Ising model on the triangular lattice, with J₁, J₃ and Y

The infinite triangular lattice consists of the integer points (x, y), with metric R² = x² + xy + y². Each site has a spin σ = ±1, and H = Σ J σᵢσⱼ + Σ Y σᵢσⱼσₖσₗ, counting each pair once, with couplings labelled by symmetry class. Y acts on every image of the rhombus (0,0), (1,0), (0,1), (1,1) (3 per site).

class | R² | example | pairs per site
1 | 1 | (0,0) to (1,0) | 3
3 | 4 | (0,0) to (2,0) | 3

Bound the ground-state energy per site, E₀, for (J₁, J₃, Y) = (−3, 1, 1), (3, 2, 1), (3, 2, −1) and (2, −2, 1).

With spatial averages C = ⟨σᵢσⱼ⟩ and U = ⟨σᵢσⱼσₖσₗ⟩, the energy per site is E = 3J₁C₁ + 3J₃C₃ + 3YU. An inequality that holds in every state of a small cluster can be averaged over all the cluster's symmetry images. That makes it a linear constraint on these moments in any configuration, periodic or not. Below, a, b, c, … are the values on a cluster's sites, in order, and brackets give the classes of their pairs. Each step adds a constraint that the last optimum violates, and minimizes E again. The steps were picked from a wider search, with the final certificate known.

For (−3, 1, 1), E = −9C₁ + 3C₃ + 3U. Term by term, E ≥ −15 at the moments (C₁, C₃, U) = (1, −1, −1).
On the straight row a (0,0), b (1,0), c (2,0) [ab, bc in class 1; ac in 3], ⟨(a−b+c)²⟩ = 3 − 4C₁ + 2C₃ ≥ 1, as the sum is odd, so L₁ = 1 − 2C₁ + C₃ ≥ 0. It was −2 at the last optimum; now linear programming gives E ≥ −9 at (1, 1, −1).
On the rhombus a (0,0), b (1,0), c (0,1), d (1,1), add these lines, whose means follow the arrows:
  −(ab + ac + bd + cd) → −4C₁
  2abcd → 2U
Over 2⁴ states the least sum is −2, so L₂ = 1 − 2C₁ + U ≥ 0. It was −2; now E ≥ −6 at (0, −1, −1).
On (0,0), (2,0), (0,2) [all pairs in class 3], (a+b+c)² ≥ 1 gives L₃ = 1 + 3C₃ ≥ 0. It was −2; now E ≥ −5 at (1/3, −1/3, −1/3).
On a (0,0), b (1,0), c (2,0), d (0,1), e (1,1), add:
  −(ab + ad + bc + ce + de) → −5C₁
  ac → C₃
  abde + bcde → 2U
Over 2⁵ states the least sum is −2, so L₄ = 2 − 5C₁ + C₃ + 2U ≥ 0. It was −2/3; now E ≥ −4 at (1/3, −1/3, 0).
The certificate is E + 4 = (3/4)L₁ + (1/4)L₃ + (3/2)L₄, in which no term is negative. From above, a search of periodic cells suggests σ = −1 only where x − y ≡ 0, 1, 2, 3 mod 8 (8-site cell). Per cell 8 of 24 and 16 of 24 pairs are antiparallel, which matches the optimum, so E₀ = −4.
Relative to the ordering energy (a uniformly random configuration’s energy minus this one’s), 4, the gap went 275%, 125%, 50%, 25%, 0, and dropping one constraint reopens it to 15% (L₁), 13% (L₃) or 25% (L₄). For general couplings the multipliers are (−6J₁ − 15Y)/4 on L₁, (2J₁ + 4J₃ + 3Y)/4 on L₃ and 3Y/2 on L₄. Varying Y alone, the proof holds for 2/3 ≤ Y ≤ 6/5. Below 2/3 the structure is beaten by σ = +1 everywhere, with moments (1, 1, 1).

For (3, 2, 1), E = 9C₁ + 6C₃ + 3U. With L₁ to L₄, E ≥ −14 at (−1, −1/3, −1).
On (0,0), (1,0), (0,1) [all pairs in class 1], (a+b+c)² ≥ 1 gives L₅ = 1 + 3C₁ ≥ 0. It was −2; now E ≥ −8 at (−1/3, −1/3, −1).
On the sites of L₂, add:
  ab + ac + bd + cd → 4C₁
  2abcd → 2U
Over 2⁴ states the least sum is −2, so L₆ = 1 + 2C₁ + U ≥ 0. It was −2/3; now E ≥ −6 at (−1/3, −1/3, −1/3).
The certificate is E + 6 = 2L₃ + L₅ + 3L₆. Take σ = −1 only where x − y ≡ 0 mod 3 (3-site √3×√3 cell). Per cell 6 of 9 and 6 of 9 pairs are antiparallel, which matches the optimum, so E₀ = −6.
Relative to the ordering energy, 6, the gap went 133%, 33%, 0, and dropping one constraint reopens it to 67% (L₃), 33% (L₅) or 33% (L₆). As U = −1/3 − (2/3)L₅ + L₆, any configuration within ε of E₀ has −1/3 − (2/3)ε ≤ U ≤ −1/3 + (1/3)ε.

For (3, 2, −1), E = 9C₁ + 6C₃ − 3U. With L₁ to L₆, E ≥ −8 at (−1/3, −1/3, 1).
On the sites of L₄, add:
  ac → C₃
  −(abde + bcde) → −2U
Over 2⁵ states the least sum is −1, so L₇ = 1 + C₃ − 2U ≥ 0. It was −4/3; now E ≥ −6 at (−1/3, −1/3, 1/3).
The certificate is E + 6 = (3/2)L₃ + 3L₅ + (3/2)L₇. Take σ = −1 only where x − y ≡ 0, 1 mod 4 (4-site cell). Per cell 8 of 12 and 8 of 12 pairs are antiparallel, which matches the optimum, so E₀ = −6.
Relative to the ordering energy, 6, the gap went 33%, 0, and dropping one constraint reopens it to 50% (L₃), 50% (L₅) or 33% (L₇). For general couplings the multipliers are (2J₃ + Y)/2 on L₃, J₁ on L₅ and −3Y/2 on L₇. Varying Y alone, the proof holds for −4 ≤ Y ≤ 0. Below −4 the structure is beaten by σ = −1 only where y ≡ 0 mod 2 (2-site cell), with moments (−1/3, 1, 1). Above 0 it is beaten by σ = −1 only where x − y ≡ 0 mod 3 (3-site √3×√3 cell), with moments (−1/3, −1/3, −1/3).

For (2, −2, 1), E = 6C₁ − 6C₃ + 3U. With L₁ to L₇, E ≥ −9 at (−1/3, 1, −1/3).
The certificate is E + 9 = 3L₆ + 6(1 − C₃). Take σ = +1 only at (0,0), with periods (2,0), (0,2) (4-site 2×2 cell). Per cell 6 of 12 and 0 of 12 pairs are antiparallel, and the moments are (0, 1, −1), so E₀ = −9.
Relative to the ordering energy, 9, dropping one constraint reopens the gap to 22% (L₆). The simpler choice of σ = −1 only where y ≡ 0 mod 2 (2-site cell) has moments (−1/3, 1, 1), so the certificate's nonzero term is L₆ = 4/3, and it lies 3·(4/3) = 4 above the lower bound.

The searches whose results were kept took 0.8 s.